Weighted cluster bounds for the Hubbard model with exchange on the chain of linked squares at n = 1

Spin-½ electrons move on an infinite one-dimensional lattice with sites A, B, C and D in each cell. Each cell's bonds, with the far end's cell offset in brackets, are of two types:
  α (in squares): A–B, A–C, B–D, C–D
  β (links): D–A(1)
Coordination numbers are 3 for A and D, and 2 for B and C.

  H = Σ_bonds [−t T_ij + J S_i·S_j] + Σ_sites (U/2) q_i²,

with T_ij = Σ_σ (c†_iσ c_jσ + h.c.), q_i = n_i − 1 and S_i the spin at i. Here t = 1, J = 0.4 and U = 6. There is n = 1 electron per site, and e is the ground-state energy per site. How well do clusters of 2 to 8 sites bound e from below?

Bounds are rounded outwards (lower ones down, upper ones up), and levels are rounded down unless marked “about”. Gaps and percentages come from the printed numbers.

Single bonds. Sharing each site's terms equally among its bonds writes H as a sum of two-site operators h.
  α, 4 per cell (1 = A, 2 = B): h = −T_12 + 0.4 S_1·S_2 + q_1² + 1.5 q_2². Its covalent and even ionic singlets form [[−0.3, −2], [−2, 2.5]]. With N = 0 to 4 electrons the lowest levels are 2.5, 1.25 − 0.25√17 ≥ 0.2192, 1.1 − 0.2√149 ≥ −1.3414, 1.25 − 0.25√17 ≥ 0.2192 and 2.5.
  β, 1 per cell (1 = D, 2 = A): h = −T_12 + 0.4 S_1·S_2 + (q_1² + q_2²). Its covalent and even ionic singlets form [[−0.3, −2], [−2, 2]]. The levels are 2, 0, 0.85 − 0.05√2129 ≥ −1.4571, 0 and 2.
The minima add, so e ≥ [4 × (−1.3414) − 1.4571]/4 ≥ −1.7057.

Upper bounds come from trial states. Uncorrelated sites, filled at random so as to minimize just the on-site terms, have energy 0. A Hartree–Fock state in a doubled cell (local spins up to 0.46, hardly any net spin) gives e ≤ −0.5022. Matrix-product states of bond dimension 16 and 40 give e ≤ −0.6427 and −0.6429. A gap is the distance from a lower bound to −0.6429, relative to the energy 0.6429 gained over the uncorrelated sites.

Anderson's clusters. Averaging a ground state over the lattice's symmetries keeps its energy and gives equivalent terms equal means. The equivalent sites are A ~ D and B ~ C. So if a cluster operator h has the same total coefficient, for each type of term, as one cell of H, then 4e = ⟨h⟩, which is at least the lowest level λ of h over all sectors of particle number and Sᶻ. Particle–hole symmetry makes a chemical potential unnecessary. A cluster's means refer to the lowest state of h, or to a mixture if there are several. The table gives the lower bound on e when each total is shared equally, and when the shares are optimized. Sites are named by position, so B1 is site B of cell 1.
row | sites | shape | bonds | largest sector | equal weights | optimized | gap | seconds
(a) | B0 D0 A1 | path | 1α 1β | 9 | −1.4291 | −1.2808 | 99% | <0.1
(b) | B0 C0 D0 A1 | star | 2α 1β | 36 | −0.9450 | −0.8112 | 26% | <0.1
(c) | A0 B0 C0 D0 A1 | 4-ring, one dangling site | 4α 1β | 100 | −0.7625 | −0.6830 | 6.2% | 0.2
(d) | D0 A1 B1 C1 D1 A2 | 4-ring, two dangling sites | 4α 2β | 400 | −0.7226 | −0.6533 | 1.6% | 0.3
(e) | A0 B0 C0 D0 A1 B1 C1 | 4-ring, three dangling sites | 6α 1β | 1225 | −0.7355 | −0.6612 | 2.8% | 1
(f) | A0 B0 C0 D0 A1 B1 C1 D1 | two 4-rings | 8α 1β | 4900 | −0.7408 | −0.6553 | 1.9% | 5
With equal weights (e) and (f) each lose to some smaller cluster. Optimized, (c) with 5 sites beats every equal-weight row.

Number the sites as listed, from 1. Row (a) has bonds α 12, β 23. Its optimized weights round to
  h = −4 T_12 − T_23 + 1.6 S_1·S_2 + 0.4 S_2·S_3 + 6.02 q_2² − 0.02 q_3² + 6 q_1².
With 0, 1, 2, … electrons the lowest levels are about 12.00, 1.94, −5.122, −5.123, −5.122, 1.94, 12.00. The proved minimum gives e ≥ −5.1234/4 ≥ −1.2809. A separate certificate, not shown, has less rounded coefficients, and its own minimum over all particle numbers gives −1.2808.

Row (b) has bonds α 13 23, β 34. Its optimized weights round to
  h = −4(T_13 + T_23)/2 − T_34 + 1.6(S_1·S_3 + S_2·S_3)/2 + 0.4 S_3·S_4 + 6.12 q_3² − 0.12 q_4² + 6(q_1² + q_2²)/2.
The levels are about 12.00, 4.12, −0.93, −3.244, −3.245, −3.244, −0.93, 4.12, 12.00. The proved minimum gives e ≥ −3.2447/4 ≥ −0.8112.

Row (c) has bonds α 12 13 24 34, β 45. Its optimized weights round to
  h = −1.33(T_12 + T_13)/2 − 2.67(T_24 + T_34)/2 − T_45 − 0.15(S_1·S_2 + S_1·S_3)/2 + 1.75(S_2·S_4 + S_3·S_4)/2 + 0.4 S_4·S_5 + 0.78 q_1² + 5.44 q_4² − 0.22 q_5² + 6(q_2² + q_3²)/2.
The levels are about 12.00, 5.38, 0.78, −1.82, −2.734, −2.732, −2.734, −1.82, 0.78, 5.38, 12.00. The proved minimum gives e ≥ −2.7343/4 ≥ −0.6836. A separate certificate with less rounded coefficients gives −0.6830.

Row (d) has bonds α 23 24 35 45, β 12 56. In its certificate, h is the sum over rows of the coefficient times the average of the operators.
operators | equal share | mean at equal shares (uncertified) | optimized coefficient, rounded
q_i² on A and D, total 6:
  q_1², q_6² | 1/2 | 0.04 | −0.11
  q_2², q_5² | 1/2 | 0.15 | 6.11
The terms that leave no choice add −4(T_23 + T_24 + T_35 + T_45)/4 − (T_12 + T_56)/2 + 6(q_3² + q_4²)/2 + 1.6(S_2·S_3 + S_2·S_4 + S_3·S_5 + S_4·S_5)/4 + 0.4(S_1·S_2 + S_5·S_6)/2.
The levels are about 12.00, 6.95, 2.43, 0.05, −2.593, −2.613, −2.613, −2.613, −2.593, 0.05, 2.43, 6.95, 12.00. The proved minimum gives e ≥ −2.6135/4 ≥ −0.6534. A separate certificate with less rounded coefficients gives −0.6533. Equal weights let ⟨q_2²⟩ exceed ⟨q_1²⟩ by 0.11, and the optimum brings both to about 0.12.

Reweighting (d) gains 0.0693, or 87% of its gap at equal weights.

The gap 0.0104 of (d) splits among the terms of H by the difference of their uncertified means:
term | coefficient per site | mean in the bound | in the best trial state | part of the gap
T_ij on α bonds | −1 | 0.64498 | 0.64194 | 0.00304
T_ij on β bonds | −0.25 | 0.57207 | 0.47567 | 0.02410
q_i² on A and D | 1.5 | 0.11931 | 0.11260 | −0.01007
q_i² on B and C | 1.5 | 0.08868 | 0.08544 | −0.00486
S_i·S_j on α bonds | 0.4 | −0.38536 | −0.40315 | −0.00712
S_i·S_j on β bonds | 0.1 | −0.23102 | −0.17911 | 0.00519
These approximate parts add up to 0.01028.

Result: −0.6533 ≤ e ≤ −0.6429, a gap of 1.6%. The lower bound comes from the separate certificate for row (d). The best mean-field energy found, −0.5022, is too high by 0.1407 to 0.1511.